Moment hierarchy for the spin-1/2 Heisenberg model on the CdSO₄ net, J = (1, 1)

Spins 1/2 sit on the infinite CdSO₄ net (layers of parallel chains, stacked crosswise). Its 3D cell has two sites (A1, A2), and A1(1,0,0) is A1 shifted by (1,0,0) cells. Each cell's four bonds form two symmetry classes:
class 1, J₁ = 1: A1–A1(1,0,0), A2–A2(0,1,0) (making chains)
class 2, J₂ = 1: A1–A2, A1–A2(0,0,1) (making chains)
H = Σ J Sᵢ·Sⱼ counts each bond once, with ħ = 1. Bound the ground-state energy per site, e.

Bounds and proved ranges are rounded outwards (lower ends down, upper ends up), and a tiny safety margin can shift even round values. Gaps and percentages come from the printed numbers.

Let c₁, c₂ be the means of ⟨S·S⟩ over each class. Then e = c₁ + c₂. Squares give a first bound. Their four-spin terms cancel by S×S = iS, and an unbonded pair is given its extreme S·S.
Let S be A1's spin, and L₁ the sum over A1(1,0,0), A1(−1,0,0) and L₂ the sum over A2, A2(0,0,1). For U = −3S − 0.5 L₁ − 0.5 L₂ + iS×(L₁ + L₂) and V = 1.5 + S·(L₁ + L₂),
  0 ≤ U†·U + V² = 9 + 10S·L₁ + 10S·L₂ + L₁² + 2L₁·L₂ + L₂².
On average S·L₁ = 2c₁, S·L₂ = 2c₂, L₁² ≤ 2, L₁·L₂ ≤ 1 and L₂² ≤ 2, so 20c₁ + 20c₂ ≥ −15.
Multiplying by 0.05 gives e ≥ −0.7500.

Any state bounds e from above. These repeat a unit along the given cell vectors, perhaps with commuting or disjoint gates on top, so that interval arithmetic can evaluate them on the infinite lattice.
optimized unit | repeated by | e ≤
four unentangled spins | (1,1,0) (1,−1,0) (0,0,1) | −0.5 + 10⁻⁶
four spins with 8 commuting gates exp(−iθSᶻSᶻ), one a bond, in local axes | (1,1,0) (1,−1,0) (0,0,1) | −0.6394
one 16-site cluster | (2,0,0) (0,2,1) (0,2,−1) | −0.5989
one 16-site cluster joined by four 4-site gates | (2,0,0) (0,2,1) (0,2,−1) | −0.6419

The matrix ⟨P†Q⟩ over any list of operators is positive semidefinite in every state. A ground state averaged over symmetries keeps its energy, so entries can be equated under translations and 16 point operations, and many vanish or coincide by spin symmetries and time reversal. Optimizing over the remaining entries, or moments, is a semidefinite program, whose dual certificate is verified in interval arithmetic. The list is centred on A1, with 1 included, and reach is the sum of an operator's sites' distances from the centre, in bonds. For example, with A1, A1(1,0,0), A2 as sites 0 to 2, the matrix's real part, summed over components, includes
P \ Q | S₀ | S₁ | S₂ | iS₀×S₁ | iS₀×S₂
S₀ | 3/4 | c₁ | c₂ | −c₁ | −c₂
S₁ | c₁ | 3/4 | ⟨S₁·S₂⟩ | c₁ | 0
S₂ | c₂ | ⟨S₁·S₂⟩ | 3/4 | 0 | c₂
iS₀×S₁ | −c₁ | c₁ | 0 | 3/8 − (1/2)c₁ | (1/2)⟨S₁·S₂⟩
iS₀×S₂ | −c₂ | 0 | c₂ | (1/2)⟨S₁·S₂⟩ | 3/8 − (1/2)c₂

rung | operators added (how many) | moments | e ≥ | relative gap to −0.6419 | uncertified c₁, c₂ | seconds
1 | Sᵢ to reach 1 (5) | 5 | −1.5001 | 134% | −0.75, −0.75 | <0.1
2 | Sᵢ to reach 4 (105) | 119 | −1.5001 | 134% | −0.75, −0.75 | <0.1
3 | Sᵢ·Sⱼ on bonds to reach 7 (136) | 342 | −1.0001 | 56% | −0.50, −0.50 | 0.4
4 | Sᵢ×Sⱼ on bonds to reach 5 (52) | 520 | −0.6965 | 8.5% | −0.35, −0.35 | 0.7
5 | rank-2 SᵢSⱼ on bonds to reach 5 (52) | 520 | −0.6965 | 8.5% | −0.35, −0.35 | 0.8
6 | products of spins two steps apart to reach 2 (54) | 964 | −0.6855 | 6.8% | −0.34, −0.34 | 2
7 | three-spin products to reach 3 (72) | 1377 | −0.6806 | 6.0% | −0.34, −0.34 | 3
8 | Sᵢ to reach 5 (199); Sᵢ×Sⱼ on bonds to reach 7 (136); rank-2 SᵢSⱼ on bonds to reach 7 (136); products of spins two steps apart to reach 4 (216); three-spin products to reach 5 (120) | 4202 | −0.6739 | 5.0% | −0.34, −0.34 | 50
Rank 2 is the symmetric traceless part of the tensor product, and pairs two steps apart get all three products. Three-spin products live on connected triples, as Sᵢ(Sⱼ·Sₖ) and Sᵢ·(Sⱼ×Sₖ). The levels of a three-arm star require 2c₁ + c₂ ≥ −1.25, but rungs 1, 2 and 3 have −2.25, −2.25 and −1.50. Rung 4 has −1.05.

Starting from rung 7's −0.6806, each group of operators is either dropped or extended by one shell, and the extensions' gains were used to choose rung 8:
operators | e ≥ if dropped | next reach (how many) | moments | e ≥ if extended
Sᵢ | −0.6945 | 5 (199) | 1830 | −0.6792
Sᵢ·Sⱼ on bonds | −0.6806 | 9 (284) | 1786 | −0.6805
Sᵢ×Sⱼ on bonds | −0.6942 | 7 (136) | 1884 | −0.6770
rank-2 SᵢSⱼ on bonds | −0.6806 | 7 (136) | 1884 | −0.6806
products of spins two steps apart | −0.6837 | 4 (216) | 2458 | −0.6791
three-spin products | −0.6855 | 5 (120) | 1995 | −0.6785
Dropping Sᵢ costs most, 0.0139 or 36% of that rung's gap. Of the extensions that were run, that of Sᵢ×Sⱼ on bonds gains most, 0.0036 or 9.3% of that rung's gap. Adding Sᵢ·Sⱼ on bonds gained 0.5 at first, but none of that is lost by dropping them now.

Rung 8 raises the −0.7500 worked out above to −0.6739, with a separate certificate that isn't printed. So −0.6739 ≤ e ≤ −0.6419, which is 0.1419 to 0.1739 below the unentangled state's −0.5. Quantum Monte Carlo on 1200 sites at temperature 1/40 gives an uncertified −0.6547 ± 0.0001, 60% of the way from the lower bound to the upper. Minimizing and maximizing a mean under rung 7 and e ≤ −0.6419 bounds it too.
symmetry-averaged mean | rung 8, uncertified | best trial state | proved range
c₁ | −0.336 | −0.331 | −0.424 to −0.218
c₂ | −0.338 | −0.311 | −0.424 to −0.218
S·S on A1–A2(1,0,0) (2 steps) | 0.192 | not run | 0.098 to 0.238
S·S on A1–A1(0,0,1) (2 steps) | 0.194 | not run | 0.021 to 0.245
S·S on A1–A1(0,1,0) (3 steps) | −0.189 | not run | −0.321 to 0.027
S·S on A1–A2(1,1,0) (3 steps) | −0.182 | not run | −0.271 to 0.005
S·S on A1–A1(1,1,0) (4 steps) | 0.184 | not run | not run

At other values of J₂, rung 7 and a state with commuting gates, its repeating unit and angles chosen afresh for each row, give these bounds, beside the rung's uncertified means:
J₂ | e ≥ | e ≤ | relative gap | c₁ | c₂ | S·S on A1–A2(1,0,0)
0.25 | −0.4841 | −0.4439 | 9.1% | −0.45 | −0.16 | 0.13
0.5 | −0.5331 | −0.4973 | 7.2% | −0.42 | −0.23 | 0.16
0.75 | −0.6002 | −0.5634 | 6.5% | −0.38 | −0.30 | 0.19
1.25 | −0.7697 | −0.7224 | 6.5% | −0.31 | −0.37 | 0.19
1.5 | −0.8648 | −0.8102 | 6.7% | −0.28 | −0.39 | 0.18
2 | −1.0669 | −0.9947 | 7.3% | −0.24 | −0.42 | 0.17